Glauber dynamics of the hard-core gas on the dice lattice

Every site of the dice lattice (each hub site has 6 neighbours; each rim site has 3 neighbours) has a particle (●) or none (○). A configuration's weight has a factor 0 per bond with both ends occupied, 1/2 per particle on hub sites and 2 per particle on rim sites. At rate 1 each site is redrawn given the rest. Bound the generator's least nonzero decay rate Δ, for all large periodic systems whose sides are multiples of 6 cells.

All bounds and ranges are rounded outwards (lower limits down, upper ones up).

Dobrushin's bound. A one-site difference between two coupled copies heals at rate 1. It spreads to a neighbour no faster than its influence, the total variation by which it changes that neighbour's law. So Δ ≥ 1 − Σ influence. Throughout, outside neighbours are treated as independent, even if shared or adjacent, which only adds cases. A site's law, as one neighbour (the partner) changes, with one row for each value of its odds:
other neighbours | odds ●:○ without the partner | P(●) if the partner is ●, ○ | influence
hub site:
●●●●● | 0:1 | 0, 0 | 0
○○○○○ | 1:2 | 0, 1/3 | 1/3
rim site:
●● | 0:1 | 0, 0 | 0
○○ | 2:1 | 0, 2/3 | 2/3
Here weighting hub and rim sites 2:1 multiplies each term by the neighbour's weight over the site's, and 1 − max(3·2/3, 6·1/3) is −1, so it fails.

Pairs. Minus the generator is a sum H of projectors hₓ = 1 − (conditional average over site x), which commute unless adjacent, so H² ≥ H + Σ{h,h′} over bonds. Also {h,h′} ≥ −c(th + h′/t) for any t > 0, with c the two sites' maximal correlation given the rest. The largest distinct values:
their odds without each other | joint weights | c²
1:2, 2:1 | [[0,1], [4,2]] | 4²/(1·6·4·3) = 2/9
So c ≤ 0.4715. Then weighting hub and rim sites 7:5 multiplies each term by the neighbour's weight over the site's, and 1 − max((30/7)·0.4715, (21/5)·0.4715) is about −1.0, so it fails.

Clusters. A semidefinite program shares the products in H² among the bonds and the connected sets of k sites, so that each set's Σb{h,h′} + Σah is ≥ 0 for every boundary. Then Δ ≥ 1 − Σa, summed over the sets that contain a site.
k | shapes | boundary cases | Δ ≥ (each a constant) | Δ ≥ (each a depends on the neighbours) | unknowns in the latter | seconds
2 | 1 | 3 | fails (≈ −1.0) | fails (≈ −1.0) | 2 | 0.01
3 | 2 | 13 | fails (≈ −0.41) | fails (≈ −0.41) | 10 | 0.02
4 | 4 | 37 | fails (≈ −0.15) | fails (≈ −0.15) | 25 | 0.07
5 | 7 | 120 | fails (≈ −0.027) | fails (≈ −0.027) | 68 | 0.4

Upper bound. Δ ≤ ⟨H²⟩/⟨H⟩ for any test function. Take Σεₓuₓ, with u = 1, 0 on ●, ○ and ε alternating in sign, of size 4:1 on hub and rim sites. With dₓ = hₓuₓ, the ratio is 1 + 2Σ_bonds Re(ε*ε′)⟨dd′⟩/Σ_sites |ε|²⟨d²⟩. Each average lies between its extremes over all boundary conditions of a surrounding patch:
patch | ⟨d²⟩ hub | ⟨d²⟩ rim | ⟨dd′⟩ | Δ ≤
9 sites (0.02 s) | 0 to 0.14 | 0.124 to 0.223 | 0.0002 to 0.0635 | 0.997
14 sites (0.03 s) | 0.00045 to 0.00361 | 0.124 to 0.222 | 0.00027 to 0.00122 | 0.975
20 sites (0.5 s) | 0.00045 to 0.00361 | 0.204 to 0.222 | 0.00027 to 0.00122 | 0.975
Per cell, the last is 1 + (−48·0.00027)/(16·0.00361 + 2·0.222). So Δ ≤ 0.975, and none of these lower bounds is positive.